A correlation in the Ashkin–Teller model on the Lieb lattice

The infinite Lieb lattice has sites A, B and C in each cell (x,y). The bonds are A–B, A–B(−1,0), A–C, A–C(0,−1) and their translates, where a bare letter means cell 0. Each site has an arrow at 0, 1, 2 or 3 right angles. δᵢⱼ is 1 for parallel arrows, oᵢⱼ is 1 for opposite ones, and both are otherwise 0. The Boltzmann weight has a factor (3/5)^δᵢⱼ · 3^oᵢⱼ for each bond. Bound ⟨δᵢⱼ⟩ on sites A and C(0,−1), averaged over the lattice's symmetries, in any periodic Gibbs state.

Bounds are rounded outwards (lower ones down, upper ones up), and the gaps between them come from the printed numbers.

Averaging over lattice symmetries and rotations and reflections of all the spins together keeps a state Gibbs. In a Gibbs state any finite set of free sites has Boltzmann probabilities given its boundary (the Dobrushin–Lanford–Ruelle equations), but the boundary's distribution is unknown. So any quantity's average lies between its least and greatest conditional mean, and terms that average to zero by symmetry may be added to it first. The tables give these conditional means, with one boundary state for each distinct row of means, and in each ⟨X⟩ is the wanted average.

Let site 0 = B be free, with the boundary 1 = A, 2 = A(1,0). Take X = (δ₀₁ + δ₀₂)/2.
boundary | odds 0:1:2:3 | X
00 | 9:25:225:25 | 9/284
01 | 1:1:5:5 | 1/12
02 | 9:5:9:5 | 9/28
X is least at 00, so ⟨X⟩ ≥ 9/284. X is greatest at 02, so ⟨X⟩ ≤ 9/28.

Let sites 0 = B(−1,0) and 1 = A be free, with the boundary 2 = A(−1,0), 3 = B, 4 = C, 5 = C(0,−1). Take X = δ₀₁, Y = o₀₁ and V = (o₀₂ + o₁₃ + o₁₄ + o₁₅)/4. By symmetry ⟨Y⟩ = ⟨V⟩.
boundary | X | Y | V | X − (1/17)(Y − V) | X + (1/3)(Y − V)
0000 | 0.297 | 0.336 | 0.759 | 0.322 | 0.156
0001 | 0.230 | 0.376 | 0.475 | 0.236 | 0.197
0002 | 31/156 | 1325/2964 | 2557/5928 | 0.198 | 31/152
0011 | 39/316 | 135/316 | 0.509 | 0.128 | 0.096
0012 | 3/28 | 15/28 | 143/392 | 0.097 | 0.164
0013 | 27/172 | 75/172 | 0.325 | 0.150 | 0.194
0022 | 53/852 | 589/852 | 0.566 | 0.055 | 0.104
0111 | 0.087 | 0.434 | 0.793 | 0.108 | −0.033
0112 | 27/364 | 15/28 | 0.5243 | 0.074 | 0.078
0113 | 27/284 | 135/284 | 0.455 | 0.094 | 0.102
0122 | 21/452 | 321/452 | 553/904 | 625/15368 | 0.079
0123 | 3/44 | 27/44 | 103/264 | 0.055 | 0.143
0222 | 0.035 | 0.774 | 0.907 | 0.043 | −0.009
X − (1/17)(Y − V) is least at 0122, so ⟨X⟩ ≥ 625/15368. X + (1/3)(Y − V) is greatest at 0002, so ⟨X⟩ ≤ 31/152.

Let sites 0 = B(−1,0), 1 = A and 2 = B be free, with the boundary 3 = A(−1,0), 4 = C, 5 = C(0,−1), 6 = A(1,0). Take X = (δ₀₁ + δ₁₂)/2, Y = (o₀₁ + o₁₂)/2 and V = (o₁₄ + o₁₅)/2. By symmetry ⟨Y⟩ = ⟨V⟩.
boundary | X | Y | V | X − (1/18)(Y − V) | X + (1/5)(Y − V)
0000 | 0.2332 | 0.3949 | 0.6528 | 0.248 | 0.18162
0001 | 0.171 | 0.420 | 0.705 | 0.187 | 0.114
0002 | 0.1627 | 0.5361 | 0.8189 | 0.178 | 0.106
0010 | 0.135 | 0.473 | 0.348 | 0.128 | 0.160
0011 | 79/492 | 215/492 | 175/492 | 0.156 | 0.177
0012 | 0.1347 | 81/164 | 5/12 | 0.130 | 0.150
0013 | 67/636 | 335/636 | 5/12 | 0.099 | 0.127
0020 | 0.087 | 0.625 | 0.368 | 0.073 | 0.138
0021 | 67/636 | 335/636 | 9/28 | 0.094 | 0.146
0022 | 0.1475 | 39/76 | 0.3442 | 0.138 | 0.181
0110 | 0.08458 | 189/388 | 0.72264 | 0.098 | 0.037
0112 | 0.1027 | 0.4458 | 0.7618 | 0.120 | 0.040
0113 | 0.067 | 0.590 | 0.843 | 0.081 | 0.016
0120 | 0.05715 | 0.65902 | 0.45788 | 0.04598 | 0.097
0123 | 11/156 | 7/12 | 71/156 | 0.063 | 0.096
0130 | 0.0856 | 0.5477 | 0.2689 | 0.070 | 0.141
0132 | 0.121 | 0.473 | 0.297 | 0.111 | 0.156
0220 | 0.0384 | 0.7576 | 0.9099 | 0.047 | 0.008
X − (1/18)(Y − V) is least at 0120, so ⟨X⟩ ≥ 0.0459. X + (1/5)(Y − V) is greatest at 0000, so ⟨X⟩ ≤ 0.1817.

Using every such identity gives a linear program for the boundary states' probabilities. Each row below adds one set of free sites, which replaces any that it contains. Gaps are relative to |⟨δᵢⱼ⟩ − 1/4|, the distance from random states, which is 0.145 at the Monte Carlo estimate ⟨δᵢⱼ⟩ ≈ 0.105.
region added | unknowns | ⟨δᵢⱼ⟩ ≥ | ⟨δᵢⱼ⟩ ≤ | gap | time
each single site | 16 | 0.031 | 0.322 | 201% | <0.01 s
B(−1,0), A | 24 | 0.045 | 0.185 | 97% | 0.01 s
B(−1,0), A, B | 18 | 0.049 | 0.180 | 90% | 0.01 s
C(0,−1), B(−1,0), A | 42 | 0.056 | 0.151 | 66% | 0.03 s
C(0,−1), B(−1,0), A, B | 24 | 0.056 | 0.140 | 58% | 0.05 s
C(0,−1), B(−1,0), A, B, C | 13 | 0.056 | 0.140 | 58% | 0.04 s

In row 5, the range is [0.044, 0.187] from one region and its own symmetries alone, the same with identities between single sites and [0.056, 0.140] with those between pairs. The largest shifts, in total variation, that each neighbour alone can cause in a site's distribution sum to as much as 4×0.477 ≈ 1.91, so Dobrushin's criterion does not apply. With the weight (3/5)^(δᵢⱼ) changed to w^(δᵢⱼ), row 5 gives [0.013, 0.075] at w = 1/4, [0.028, 0.104] at w = 2/5, [0.081, 0.163] at w = 3/4 and [0.097, 0.175] at w = 5/6.